H at the tip of a cone: a lower bound from the local energy, built term by term

An electron moves at distance r from a nucleus of charge 1 fixed at the origin. A hard wall confines it to z ≥ −0.5r. E is the ground-state energy. In atomic units
  H = −∇²/2 + V, with V = −1/r.
A large variational calculation gives E ≈ −0.194945 (computed), and the continuum starts at 0. The task is to prove a lower bound without a basis set.

The configurations are |z| ≤ r with z ≥ −0.5r. The lowest state is unique and has no nodes, so it is a function of r and z. With Δ = ∇²,
  |∇r|² = 1, |∇z|² = 1, ∇r·∇z = z/r, Δr = 2/r, Δz = 0.

The local energy of φ = exp(−S) is
  W = Hφ/φ = V + ΔS/2 − |∇S|²/2.
For any state ψ of this form, integration by parts gives ⟨ψ|H − W|ψ⟩ = ∫|∇ψ − ψ∇φ/φ|²/2 ≥ 0, so E ≥ inf W (Barta's inequality). Here S must be finite inside the region. It may have cusps, but no kink across a surface, which would add a delta function to W. W is concave in the coefficients of S, so optimizing them is a convex problem with one constraint for each configuration, and only a few constraints are active. Adding a multiple of f to S changes W at the rate Δf/2 − ∇S·∇f. It can raise the best bound by at most its coefficient times the sum of these rates, weighted by the active constraints' Lagrange multipliers. Limits are for ε → 0⁺. Where W diverges, the constraint is that its leading coefficient is not negative, and the rates are those of that coefficient. The rates use the printed coefficients. Multipliers and optimized values are only computed. The multipliers add up to 1, apart from those where W diverges, and negligible ones are left out. “Proved” means that W ≥ the bound, with its denominators cleared, was verified rigorously for all configurations by Bernstein subdivision. Proved bounds are rounded down, and the gaps and their percentages come from the bounds and E as printed.

Start with S = αr + β ln(r) + γ ln(0.5r + z), for which
  W = β/(2r²) + (α − 1)/r + γ/(2r(0.5r + z)) − (4γ² + 5γ)/(8(0.5r + z)²) − γz/(2r(0.5r + z)²) − (β/r + α + 0.5γ/(0.5r + z))²/2 − γz(β/r + α + 0.5γ/(0.5r + z))/(r(0.5r + z)).
With γ = −0.67, β = 0.14 and α = 0.652, E ≥ −0.2133 is proved, which leaves a gap of 0.018 to the computed E.
At the optimum, the active constraints are:
  (1) r = 1.99, z = 0.46 (at 77° to +z): multiplier 0.74
  (2) r = 4.7, z = 1.1 (at 76° to +z): multiplier 0.26
  (3) r = ε, z = 0.23ε (at the origin, at 77° to +z): ε²W → −β²/2 − βγ − 7400γ²/5329 + β/2 − 3750γ/5329, multiplier 0.072

Each new term comes from a scan of simple ones, with constants sized from the variational wave function. Every candidate in turn is added, with all the coefficients roughly optimized, and one is picked by how much of the gap it closes, with a penalty for a long Δf. The other candidates shown are sampled afterwards, favouring those that gain, but leaving out any that beat it or nearly tie. Pairs of the candidates shown are tried too, though some may be skipped. A pair is kept only if it looks clearly better than those tried that include the term picked and have no tiny coefficient. The search also tries dropping a term that it added earlier, or changing any constant in it. These tries are reported only when they are adopted.

Round 1. About 45 candidates are tried for a term δf, including these:
  f = r², Δf = 6. It makes ε²W → −2δ² at r = 1/ε, z = 1/ε, so δ = 0.
  f = z²/(5 + r²), Δf = 2/(5 + r²) − 14z²/(5 + r²)² + 8r²z²/(5 + r²)³.
  f = ln(20 + r + z), Δf = 40/(r(20 + r + z)²).
  f = z/r, Δf = −2z/r³.
  f = r/(r + z), Δf = 2/(r + z)².
  f = z⁴/r⁴, Δf = 12z²/r⁴ − 20z⁴/r⁶.
  f = ln(r + z), Δf = 0.
With all the coefficients optimized again:
  f | rates at (1), (2), (3) | weighted sum | best δ | bound
  z²/(5 + r²) | 0.14, 0.044, 0 | 0.12 | 0.016 | −0.2117
  ln(20 + r + z) | 0.018, −0.012, 0 | 0.010 | 0.21 | −0.2116
  z/r | 0.16, 0.028, 0.64 | 0.17 | 0.087 | −0.2023
  r/(r + z) | 0.022, 0.0041, 0.086 | 0.024 | 0.31 | −0.2070
  z⁴/r⁴ | 0.085, 0.016, 0.33 | 0.091 | 0.0089 | −0.2123
  ln(r + z) | −0.016, −0.083, 1.2 | 0.053 | 0.37 | −0.1960
Keep ln(r + z), so that S = αr + β ln(r) + γ ln(0.5r + z) + δ ln(r + z).
With δ = 0.37, γ = −1, β = 0.033 and α = 0.6262, E ≥ −0.19607 is proved, which leaves a gap of 0.0011.
At the optimum, the active constraints are:
  (1) r = 1.98, z = 0.81 (at 66° to +z): multiplier 0.598
  (2) r = 1/ε, z = 1/ε (far away, along +z): W → −α²/2, multiplier 0.26
  (3) r = 1.75, z = 0.71 (at 66° to +z): multiplier 0.14
  (4) r = 0.3, z = 0.12 (at 66° to +z): multiplier 0.002
  (5) r = 5, z = ε − 2.5 (at the wall, at 120° to +z): ε²W → −3γ²/8 − 3γ/8, multiplier 0.11

Round 2. About 45 candidates are tried for a term ηf, including these:
  f = ln(5 + z²), Δf = 2/(5 + z²) − 4z²/(5 + z²)².
  f = z³/r³, Δf = 6z/r³ − 12z³/r⁵.
  f = z/(1 + r)², Δf = 6z/(1 + r)⁴ − 8z/(r(1 + r)³).
  f = z³/(1 + r)², Δf = 6z/(1 + r)² − 16z³/(r(1 + r)³) + 6z³/(1 + r)⁴.
  f = r/(r + z).
  f = z²/(1 + r), Δf = 2/(1 + r) − 6z²/(r(1 + r)²) + 2z²/(1 + r)³.
  f = rz, Δf = 4z/r. It makes ε²W → −2η² at r = 1/ε, z = 1/ε, so η = 0.
With all the coefficients optimized again:
  f | rates at (1), (2), (3), (4), (5) | weighted sum | best η | bound
  ln(5 + z²) | 0.20, 0, 0.22, 0.34, 0 | 0.15 | 0.0011 | −0.19599
  z³/r³ | 0.30, 0, 0.38, 13, 0 | 0.26 | 0.0013 | −0.19574
  z/(1 + r)² | 0.014, 0, 0.016, 0.97, 0 | 0.013 | 0.024 | −0.19587
  z³/(1 + r)² | 0.27, −0.63, 0.29, 0.27, 0 | 0.039 | no gain (meaning under about 1% of what is left to gain)
  r/(r + z) | 0.039, 0, 0.049, 1.6, 0 | 0.033 | 0.036 | −0.19507
  z²/(1 + r) | 0.39, −0.63, 0.44, 1.2, 0 | 0.13 | no gain
Keep r/(r + z), so that S = αr + β ln(r) + γ ln(0.5r + z) + δ ln(r + z) + ηr/(r + z).
With η = 0.036, δ = 0.381, γ = −0.99466, β = 0.01266 and α = 0.62461, E ≥ −0.195069 is proved, which leaves a gap of 0.00012.
At the optimum, the active constraints are:
  (1) r = 1.57, z = 0.84 (at 58° to +z): multiplier 0.414
  (2) r = 2.6, z = 1.4 (at 57° to +z): multiplier 0.31
  (3) r = 1/ε, z = 1/ε (far away, along +z): W → −α²/2, multiplier 0.27
  (4) r = 1.2, z = −0.4 (at 109° to +z): multiplier 0.006
  (5) r = ε, z = −0.3ε (at the origin, at 107° to +z): the coefficient of 1/ε² in W, multiplier 0.0016

Round 3. About 45 candidates are tried for a term ζf, including these:
  f = z³/r³.
  f = z/r.
  f = z²/(5 + r²).
  f = z/(10 + r)², Δf = 6z/(10 + r)⁴ − 8z/(r(10 + r)³).
  f = z/(50 + r²), Δf = 8r²z/(50 + r²)³ − 10z/(50 + r²)².
With all the coefficients optimized again:
  f | rates at (1), (2), (3), (4), (5) | weighted sum | best ζ | bound
  z³/r³ | 0.46, 0.17, 0, 0.59, 0.37 | 0.25 | 0.00026 | −0.195015
  z/r | −0.0062, −0.0035, 0, 3.6, 4.4 | 0.025 | 0.0046 | −0.194975
  z²/(5 + r²) | 0.12, 0.044, 0, −0.38, 0 | 0.061 | 0.00037 | −0.195059
  z/(10 + r)² | 0.00053, −0.00045, 0, 0.033, 0 | 0.00028 | no gain
  z/(50 + r²) | 0.0026, −0.0013, 0, 0.080, 0 | 0.0012 | no gain
Keep z/r, so that S = αr + β ln(r) + γ ln(0.5r + z) + δ ln(r + z) + ηr/(r + z) + ζz/r.
With ζ = 0.0046, η = 0.0244, δ = 0.37126, γ = −0.99848, β = 0.02584 and α = 0.62446, E ≥ −0.194976 is proved, which leaves a gap of 0.000031.

In all, S = 0.62446r + 0.02584 ln(r) − 0.99848 ln(0.5r + z) + 0.37126 ln(r + z) + 0.0244r/(r + z) + 0.0046z/r
gives E ≥ −0.194976. The gap is 0.17% of the first one, and 0.016% of the binding energy. Optimized, all the terms give −0.194975, and leaving out one that was added earlier would give:
  without ln(r + z): −0.1997
  without r/(r + z): −0.19527